Frustrating spins 1 and 3/2 on a chain of three edge-sharing tetrahedra

Sites 1, 2, 3, 4 have spin s = 3/2; sites 5, 6, 7, 8 have spin s = 1. H = Σ J Sᵢ·Sⱼ over 16 bonds:
J = 4 on 4–5, 4–6, 5–8, 6–8, 7–8
J = 1 on 1–3, 2–3, 3–4
J = x on 1–2, 1–4, 2–4, 3–5, 3–6, 5–6, 5–7, 6–7
As x rises from 0, bound the first point x* at which the ground state's total spin changes.

Bounds are rounded outwards (lower ones down, upper ones up), and the intercepts and slopes of the states' lines are rounded up. Percentages come from the printed bounds.

Write H = A + xB. For x ≤ 0, Lieb–Mattis applies to the sublattices {1,2,4,8} and {3,5,6,7}, of spins 3×3/2 + 1 = 11/2 and 3/2 + 3×1 = 9/2, so S = 1. Let E be the lowest energy with S = 1, and F that of the other 10 sectors. Certified diagonalization (0.4 s) gives, at x = 0:
S | multiplets | energy ≥ | slope ⟨B⟩ ≤
0 | 168 | −38.705 | 6.513
1 | 451 | −40.175 | 10.329
2 | 601 | −39.561 | 8.569
3 | 598 | −37.777 | 8.299
4 | 482 | −34.814 | 8.105
The 6 sectors left out have energy ≥ −30.666.

Split B into solvable pieces, with S(…) summing spins:
  0.5 S(1,2,4)² ≥ 0.5×(1/2)×(3/2) = 0.375
  0.5 S(3,5,6)² ≥ 0.5×(1/2)×(3/2) = 0.375
  S₇·S(5,6) ≥ −1×(2 + 1) = −3
Subtract the squares' s(s+1) terms, 2×3.75 + 1×2 = 9.5. So B ≥ 0.375 + 0.375 − 3 − 9.5 = −11.75. By Weyl, F ≥ −39.561 − 11.75x while E's state at x = 0 gives E ≤ −40.174 + 10.329x, so x* ≥ 0.613/22.079 ≥ 0.0277.

E and F are concave, so they lie above their chords and below their states' lines ⟨A⟩ + x⟨B⟩. The spin holds while one of E's lines is under F's chords, and has changed once one of F's lines is under E's chords. A coarse scan first finds the spin changed at x = 0.5, so start there.
x = 0.5: E ≥ −36.724 with line −36.628 − 0.189x, and F ≥ −37.132 (S = 2) with line −37.605 + 0.948x.
  −40.174 + 10.329x minus F's chord is −0.613 at 0 and 2.1225 at 0.5, so x* ≥ 0.5×0.613/2.7355 ≥ 0.11.
  −37.605 + 0.948x minus E's chord is 2.57 at 0 and −0.407 at 0.5, so x* ≤ 0.5×2.57/2.977 ≤ 0.44.
x = 0.3: E ≥ −37.399 with line −39.708 + 7.7x, and F ≥ −37.606 (S = 2) with line −38.808 + 4.011x.
  −40.174 + 10.329x minus F's chord is −0.613 at 0 and 0.5307 at 0.3, so x* ≥ 0.3×0.613/1.1437 ≥ 0.160.
  −38.808 + 4.011x minus E's chord is 1.367 at 0 and −0.2057 at 0.3, so x* ≤ 0.3×1.367/1.5727 ≤ 0.261.
x = 0.2: E ≥ −38.233 with line −40.016 + 8.92x, and F ≥ −38.097 (S = 2) with line −39.259 + 5.815x.
  [0, 0.2] is safe: at worst, at 0.2, −38.232 < −38.097.
  −40.016 + 8.92x minus F's chord is −0.135 at 0.2 and 0.266 at 0.3, so x* ≥ 0.2 + 0.1×0.135/0.401 ≥ 0.233.
  −38.808 + 4.011x minus E's chord is 0.2272 at 0.2 and −0.2057 at 0.3, so x* ≤ 0.2 + 0.1×0.2272/0.4329 ≤ 0.253.
x = 0.26: E ≥ −37.7173 with line −39.8605 + 8.2434x, and F ≥ −37.7801 (S = 2) with line −39.0122 + 4.7393x.
  −39.8605 + 8.2434x minus F's chord is −0.11482 at 0.2 and 0.062884 at 0.26, so x* ≥ 0.2 + 0.06×0.11482/0.177704 ≥ 0.2387.
  −39.0122 + 4.7393x minus E's chord is 0.16866 at 0.2 and −0.062682 at 0.26, so x* ≤ 0.2 + 0.06×0.16866/0.231342 ≤ 0.2438.
x = 0.24: E ≥ −37.8846 with line −39.9213 + 8.4864x, and F ≥ −37.8785 (S = 2) with line −39.1032 + 5.1032x.
  [0.2, 0.24] is safe: at worst, at 0.24, −37.884 < −37.879.
  −39.9213 + 8.4864x minus F's chord is −0.006064 at 0.24 and 0.065264 at 0.26, so x* ≥ 0.24 + 0.02×0.006064/0.071328 ≥ 0.2417.
  −39.1032 + 5.1032x minus E's chord is 0.006168 at 0.24 and −0.059068 at 0.26, so x* ≤ 0.24 + 0.02×0.006168/0.065236 ≤ 0.2419.

So 0.2417 ≤ x* ≤ 0.2419. The width is 0.083% of the lower end, and Weyl's bound reached 11% of that end. To first order in x, S = 2 would cross at (−39.561 + 40.175)/(10.329 − 8.569) ≈ 0.349. Classical spins start to cant near 0.246. Further diagonalization finds a ground state with S = 2 at x = 0.243 and 0.5; S = 1 at x = 1 and 1.5; S = 0 at x = 2 and 3; S = 1 at x = 5 and 10.